A Delsarte–Yudin test of a regular simplex with 10 vertices with all antipodes as a ground state of −ln r on S⁸

N = 20 classical particles lie on the unit sphere in ℝ⁹, and r is the chord between two. The energy E sums −ln r over all 190 pairs, and E₀ is its minimum. The candidate is the vectors in ℝ¹⁰ with 1 entry 9 and 9 entries −1, normalized, in the hyperplane of zero sum, together with their negatives.

Bounds are rounded outwards (lower ones down, upper ones up). Unlike other decimals, differences from a bound (also as percentages) use its printed value, and shares of the slack are rounded so that they add up.

Each has squared length 90. Moving j of the positive entries, in C(1, j) C(9, j) ways, lowers the dot product by 100j, so the inner product of the unit vectors is 1 − (10/9)j. The negatives repeat each count with the opposite sign.

With t = x·y = 1 − r²/2, a pair has f(t) = −½ ln(2 − 2t). The zonal polynomials of S⁸ are P₁ = t, P₂ = (9t² − 1)/8, P₃ = (11t³ − 3t)/8, P₄ = (143t⁴ − 66t² + 3)/80, … Decimals are calculated from unrounded values, and then rounded.
t | partners n | f | P₂ | P₃ | P₄
−1 | 1 | −0.6931472 | 1 | −1 | 1
−1/9 | 9 | −0.3992538 | −1/9 | 29/729 | 181/6561
1/9 | 9 | −0.2876821 | −1/9 | −29/729 | 181/6561
So E/N = ½ Σ n f = −3.437785. The candidate's structure factors S_k = 1 + Σ n P_k are S₁ = 0, S₂ = 0, S₃ = 0, S₄ = 1820/729, so it's a 3-design. Any configuration's S_k are sums of squares, and for h = Σ c_k P_k,
2E/N = 20c₀ − h(1) + Σ n (f − h) + Σ_(k≥1) c_k S_k.
A bound needs h ≤ f and c₁, c₂, … ≥ 0.

Interpolating f at its own −1, −1/9, −1/9, 1/9, 1/9 gives Newton coefficients −0.6931472, 0.33063, 0.1342913, 0.09003349, 0.07122186, and h = −0.3164943 + 0.5461215 P₁ + 0.2526561 P₂ + 0.1230319 P₃ + 0.0398444 P₄. It proves E₀/N ≥ −3.48753, and misses the candidate by (c₄S₄)/2 ≈ 0.0497.

In an ideal 3-design, the 19 partners would have Σt = −1, Σt² = 11/9, Σt³ = −1. Gauss quadrature puts them at the roots of 45t² + 36t − 1, that is at −0.8269, 0.0269, with weights 1.77, 17.23. Let h touch f nearby. The divided differences of f at −14/17, −14/17, 1/20, 1/20 are
order 0: −0.6469605, −0.6469605, −0.3209269, −0.3209269
order 1: 0.2741935, 0.3732371, 0.5263158
order 2: 0.1133832, 0.1752416
order 3: 0.07081436
Newton's products expand as
t + 14/17 = 14/17 + P₁
(t + 14/17)² = 2053/2601 + (28/17) P₁ + (8/9) P₂
(t + 14/17)²(t − 1/20) = 2489/17340 + (13806/15895) P₁ + (362/255) P₂ + (8/11) P₃
So h = −0.3214946 + 0.5224499 P₁ + 0.2013137 P₂ + 0.05150135 P₃. The slack f − h = (t + 14/17)²(t − 1/20)² f⁽⁴⁾(ξ)/24 is nonnegative, like every derivative of f. Hence E₀/N ≥ (20c₀ − h(1))/2 ≈ (20 × (−0.3214946) − 0.45377)/2, and
−3.44184 ≤ E₀/N ≤ −3.43778.

These bounds differ by 0.00406, which is 0.88% of the 0.461 saved over random positions. Of the slack, 12.2% comes from t = −1, 67.9% from t = −1/9 and 19.9% from t = 1/9. The best of 100 numerical descents has the candidate's energy, to 0.01% of the gap, so its optimality is left open here.

Lower degrees give −3.537 (degree 1, contacts at −0.053) and −3.449 (degree 2, contacts at −1, 0.012).